Three qubits on a triangle with XY exchange, and one mode with anisotropic coupling

With Pauli matrices X, Y, Z and an untruncated oscillator a, in units of a's quantum,
H = 0.5(Z₁ + Z₂) + Z₃ + 0.5(X₁X₂ + Y₁Y₂ + X₁X₃ + Y₁Y₃ + X₂X₃ + Y₂Y₃) + a†a + [(0.5(X₁ − X₂ + X₃) + 0.25i(Y₁ − Y₂ + Y₃))a† + h.c.].
Bound the ground energy E from below, by sums of squares and by constraints on the ground state's moments.

Bounds are rounded outwards (lower ones down, upper ones up). Gaps and percentages come from the printed numbers, unless stated otherwise.

H is real and commutes with Z₁Z₂Z₃(−1)^(a†a). A Ritz state with up to 16 quanta gives E ≤ −3.468459, which is S ≈ 1.47 below the uncoupled level at −2.000. Dropping the square A†A with A = 0.5(X₁ − X₂ + X₃) + 0.25i(Y₁ − Y₂ + Y₃) + a leaves −0.9375 + 0.75(Z₁ + Z₂) + 1.25Z₃ + X₁X₂ + X₂X₃ + 0.625(Y₁Y₂ + Y₂Y₃) + 0.375Y₁Y₃, so E ≥ −4.2034, a gap of 0.50 S.

Any other squares A†A may be dropped too, if what remains acts on the qubits alone. Letting A combine a, a† and qubit operators of the same symmetry gives −3.5324, closing 91% of that gap. Further terms in A, the best pair first, with the runners-up in brackets:
X₂X₃a and X₂X₃a†: −3.4879, 97% closed (in their place, the pair with X₁X₃a would reach about −3.4966 and that with Z₁a −3.5009).
Z₁a and Z₁a†: −3.4797, 98% closed (in their place, the pair with Z₁X₂X₃a would reach about −3.4797 and that with Z₁Y₂Y₃a −3.4813).
Y₁Y₂a and Y₁Y₂a†: −3.4754, 99% closed (in their place, the pair with Y₁Y₃a would reach about −3.4754 and that with iY₁Z₂X₃a −3.4757).
Z₁Z₂a and Z₁Z₂a†: −3.4730, 99% closed (in their place, the pair with iY₁X₂a would reach about −3.4730 and that with Z₂a −3.4735).

Allowing every A that is linear in the oscillator is the same as minimizing ⟨H⟩ over moments of degree 2 with all ⟨A†A⟩ ≥ 0, and gives −3.4716. An eigenstate also has ⟨[H, O]⟩ = 0, which that optimum violates. Of the most violated cases, these four gain most, with shares from unrounded bounds:
[H, X₁Y₂Y₃a] = −0.25i(X₁Y₂ − X₁Y₃) − 0.5Y₂Y₃ + 0.5i(X₁Y₂Z₃ − X₁Z₂Y₃) + 0.25Z₁Y₂Y₃ − i(Z₁Y₂a + Z₁Y₃a − Y₂Z₃a − Z₂Y₃a) − i(X₁X₂Y₃a − Y₁Y₂Y₃a) − 2iX₁Y₂X₃a − X₁Y₂Y₃a + i(X₁Y₂Z₃a² + X₁Y₂Z₃a†a − X₁Z₂Y₃a² − X₁Z₂Y₃a†a) − 0.5(Z₁Y₂Y₃a² − Z₁Y₂Y₃a†a) has the mean −0.026. Imposed alone, it closes 3.0% of what is left.
[H, Z₁X₃a] = −0.5Z₁ − 0.25(X₁X₃ − Z₁Z₃) − 0.5iY₁X₃ + 0.5Z₁X₂X₃ + 0.25iZ₁Y₂X₃ − iY₁a − Z₁X₃a + 2iZ₁Y₃a + i(X₁Y₂X₃a − Y₁X₂X₃a − Z₁Y₂Z₃a) + 0.5(X₁X₃a² − X₁X₃a†a − Z₁Z₃a² + Z₁Z₃a†a) − i(Y₁X₃a² + Y₁X₃a†a) has the mean 0.023. Imposed alone, it closes 2.8% of what is left.
[H, Z₁X₂a] = 0.5Z₁ − 0.25(X₁X₂ + Z₁Z₂) − 0.5iY₁X₂ − 0.5Z₁X₂X₃ − 0.25iZ₁X₂Y₃ − iY₁a − Z₁X₂a + iZ₁Y₂a + i(X₁X₂Y₃a − Y₁X₂X₃a − Z₁Z₂Y₃a) + 0.5(X₁X₂a² − X₁X₂a†a + Z₁Z₂a² − Z₁Z₂a†a) − i(Y₁X₂a² + Y₁X₂a†a) has the mean −0.017. Imposed alone, it closes 2.4% of what is left.
[H, Y₁X₂Y₃a] = −0.25i(Y₁X₂ + X₂Y₃) + 0.5Y₁Y₃ + 0.5i(Y₁X₂Z₃ + Z₁X₂Y₃) − 0.25Y₁Z₂Y₃ − i(Y₁Z₂a − Y₁Z₃a − Z₁Y₃a + Z₂Y₃a) − i(X₁X₂Y₃a − Y₁Y₂Y₃a) − 2iY₁X₂X₃a − Y₁X₂Y₃a + i(Y₁X₂Z₃a² + Y₁X₂Z₃a†a + Z₁X₂Y₃a² + Z₁X₂Y₃a†a) + 0.5(Y₁Z₂Y₃a² − Y₁Z₂Y₃a†a) has the mean −0.024. Imposed alone, it closes 1.9% of what is left.
A ground state has ⟨O†[H, O]⟩ ≥ 0 as well, since O cannot lower its energy. One case limits the fourth moment:
O = a²: ⟨X₁a†²a − X₂a†²a + X₃a†²a + 0.5i(Y₁a†²a − Y₂a†²a + Y₃a†²a) + 2a†²a²⟩ ≤ 0.

In the table O runs over the products whose commutator fits the degree, and ⟨Oᵢ†[H, Oⱼ]⟩ is a positive matrix. A row keeps the bound from a subset of its constraints if that came out higher.
constraints | moments | lower bound | gap/S | time
degree 2: squares | 103 | −3.4716 | 0.0021 | 30 ms
and [H, O] | 103 | −3.46868 | 1.5e-4 | 40 ms
and O†[H, O] | 103 | −3.46864 | 1.2e-4 | 0.2 s
degree 4: squares alone | 251 | −3.4716 | 0.0021 | 0.3 s
and O†[H, O] for O = a² | 251 | −3.4698 | 9.1e-4 | 0.2 s
and [H, O] | 251 | −3.468522 | 4.3e-5 | 0.2 s
and O†[H, O] | 251 | −3.468522* | 4.3e-5 | 5 s
*Proved, but the solver was too inaccurate to tell whether these constraints give more.
Squares of degree 4 alone gain nothing, as their quartic terms cannot cancel. The solver's residuals are bounded with the ground state's ‖aᵏψ‖ ≤ 2.25ᵏ, which follows from taking those powers for O.

With ⟨H⟩ held below the Ritz bound, the sixth row encloses these moments of the equal mixture of ground states:
moment | first row's optimum (uncertified) | proved
⟨Z₁⟩ | −0.406 | [−0.4053, −0.4043]
⟨Z₂⟩ | −0.285 | [−0.2847, −0.2836]
⟨Z₃⟩ | −0.637 | [−0.6403, −0.6398]
⟨X₁X₂⟩ | −0.774 | [−0.773, −0.770]
⟨Y₁Y₂⟩ | −0.168 | [−0.1721, −0.1717]
⟨X₁X₃⟩ | 0.631 | [0.625, 0.627]
⟨Y₁Y₃⟩ | −0.013 | [−0.0118, −0.0114]
⟨X₂X₃⟩ | −0.633 | [−0.6305, −0.6294]
⟨Y₂Y₃⟩ | −0.137 | [−0.1377, −0.1374]